Lowest level of an undecomino with repulsive and attractive walls

· · A · ·
· B C D ·
E F G H I
· J K · ·

In the union of these 11 unit squares, a particle has the energy ∫|∇ψ|² + ∮αψ², so that ∂ψ/∂n + αψ = 0 on the boundary. Here α = −1.5 along the left of J; and α = 1 on every other wall. Bound the lowest eigenvalue λ, in the continuum, and decide its sign. How does λ respond to a change of one wall?

Bounds are rounded outwards (lower ones down, upper ones up). Gaps come from the printed numbers.

A constant ψ gives λ ≤ (1×17 − 1.5×1)/11 = 31/22. Along a straight run of squares, the energy per unit probability is at least the lowest level of an interval with the same length and end coefficients.

direction | runs | length | α at the ends | level ≥
along x | A | 1 | 1, 1 | 1.707
along x | BCD | 3 | 1, 1 | 0.434
along x | EFGHI | 5 | 1, 1 | 0.208
along x | JK | 2 | −1.5, 1 | −2.255
along y | ACGK | 4 | 1, 1 | 0.289
along y | BFJ | 3 | 1, 1 | 0.434
along y | DH | 2 | 1, 1 | 0.740
along y | E, I | 1 | 1, 1 | 1.707

No square's two runs are cheaper than K's, so slicing gives λ ≥ −1.966.

From above, try a piecewise bilinear ψ with these corner values:

 ·  ·  1  1  ·  ·
 ·  2  3  3  1  ·
 3  5  7  5  2  0
 2 12  9  4  1  1
 · 20  5  3  ·  ·

Summed over A to K, ∫|∇ψ|² = (24 + 88 + 64 + 52 + 334 + 148 + 84 + 60 + 10 + 654 + 120)/6 = 273 and ∫ψ² = (156 + 694 + 760 + 298 + 1240 + 2518 + 1446 + 354 + 40 + 5052 + 1050)/36 = 378. The integral of ψ² is 784/3 where α = −1.5 and 329 where α = 1. So λ ≤ 5/9 ≤ 0.5556.

Hersch's method gives each shared edge its own number p, and adds p∫ψ² over that edge to the energy on one side and −p∫ψ² on the other, which changes nothing in total. Each square then separates into intervals with these Robin coefficients at their ends (α at walls), and λ is at least the lowest square's level. The table gives each interval's two coefficients and its ground state, with rounded constants and coordinates measured within the square, and adds up the exact levels, each rounded down.

square | x ends: ground state | y ends: ground state | level ≥
A | (1, 1): cos(1.31x − 0.65) | (−1.4, 1): cosh(1.43(1−y) + 0.87) | 1.707 − 2.042 = −0.335
B | (1, 0.1): cos(0.929x − 0.82) | (−1, 1): exp(−y) | 0.863 − 1.000 = −0.137
C | (−0.1, 0.7): cos(0.663x + 0.15) | (−0.9, 1.4): sinh(0.809(1−y) + 0.66) | 0.439 − 0.656 = −0.217
D | (−0.7, 1): sinh(0.604(1−x) + 0.70) | (−0.4, 1): sin(0.408(1−y) + 0.39) | −0.365 + 0.166 = −0.199
E | (1, −1.4): cosh(1.43x + 0.87) | (1, 1): cos(1.31y − 0.65) | −2.042 + 1.707 = −0.335
F | (1.4, 0.9): cos(1.37x − 0.79) | (−1.4, 1): cosh(1.43(1−y) + 0.87) | 1.888 − 2.042 = −0.154
G | (−0.9, 1.2): sinh(0.844(1−x) + 0.87) | (−0.2, 0.9): cos(0.648y + 0.30) | −0.712 + 0.419 = −0.293
H | (−1.2, 1.4): sinh(1.18(1−x) + 1.2) | (1, 0.4): cos(1.09y − 0.74) | −1.395 + 1.193 = −0.202
I | (−1.4, 1): cosh(1.43(1−x) + 0.87) | (1, 1): cos(1.31y − 0.65) | −2.042 + 1.707 = −0.335
J | (−1.5, 1.1): cosh(1.52(1−x) + 0.91) | (1, 1.4): cos(1.40y − 0.62) | −2.321 + 1.969 = −0.352
K | (−1.1, 1): cosh(1.11(1−x) + 1.5) | (1, 0.2): cos(0.990y − 0.79) | −1.239 + 0.979 = −0.260

Hence λ ≥ −0.352, set by J. Subdividing tightens this. Each row below uses the optimal p on its grid for the lower bound, and Rayleigh–Ritz with piecewise biquadratic functions for the upper one. The best trial state's kinetic energy is 2.12. Graded parts grow as 1:3:5:… from both ends.

parts per side | numbers p | functions | lower | upper | gap/kinetic energy | time
1 | 13 | 63 | −0.310 | 0.005 | 15% | 9 ms
2 equal | 70 | 213 | −0.198 | −0.051 | 6.9% | 20 ms
4 graded | 316 | 777 | −0.120 | −0.078 | 2.0% | 50 ms
8 graded | 1336 | 2961 | −0.0945 | −0.0837 | 0.51% | 0.2 s
16 graded | 5488 | 11553 | −0.0874 | −0.0845 | 0.14% | 0.7 s

The attraction pulls λ below zero, which row 2 above is the first to prove.

With a single wall changed, the same two methods give these enclosures of λ, for seven of the 16 walls.

wall | α | lower | upper
left of J | −1.5 → 0 | 0.9059 | 0.9062
right of I | 1 → 0 | −0.0895 | −0.0846
right of D | 1 → 0 | −0.0910 | −0.0861
top of B | 1 → 0 | −0.0966 | −0.0917
left of E | 1 → 0 | −0.1051 | −0.1003
bottom of JK | 1 → 0 | −1.017 | −1.012
left of A | 1 → 0 | −0.0909 | −0.0860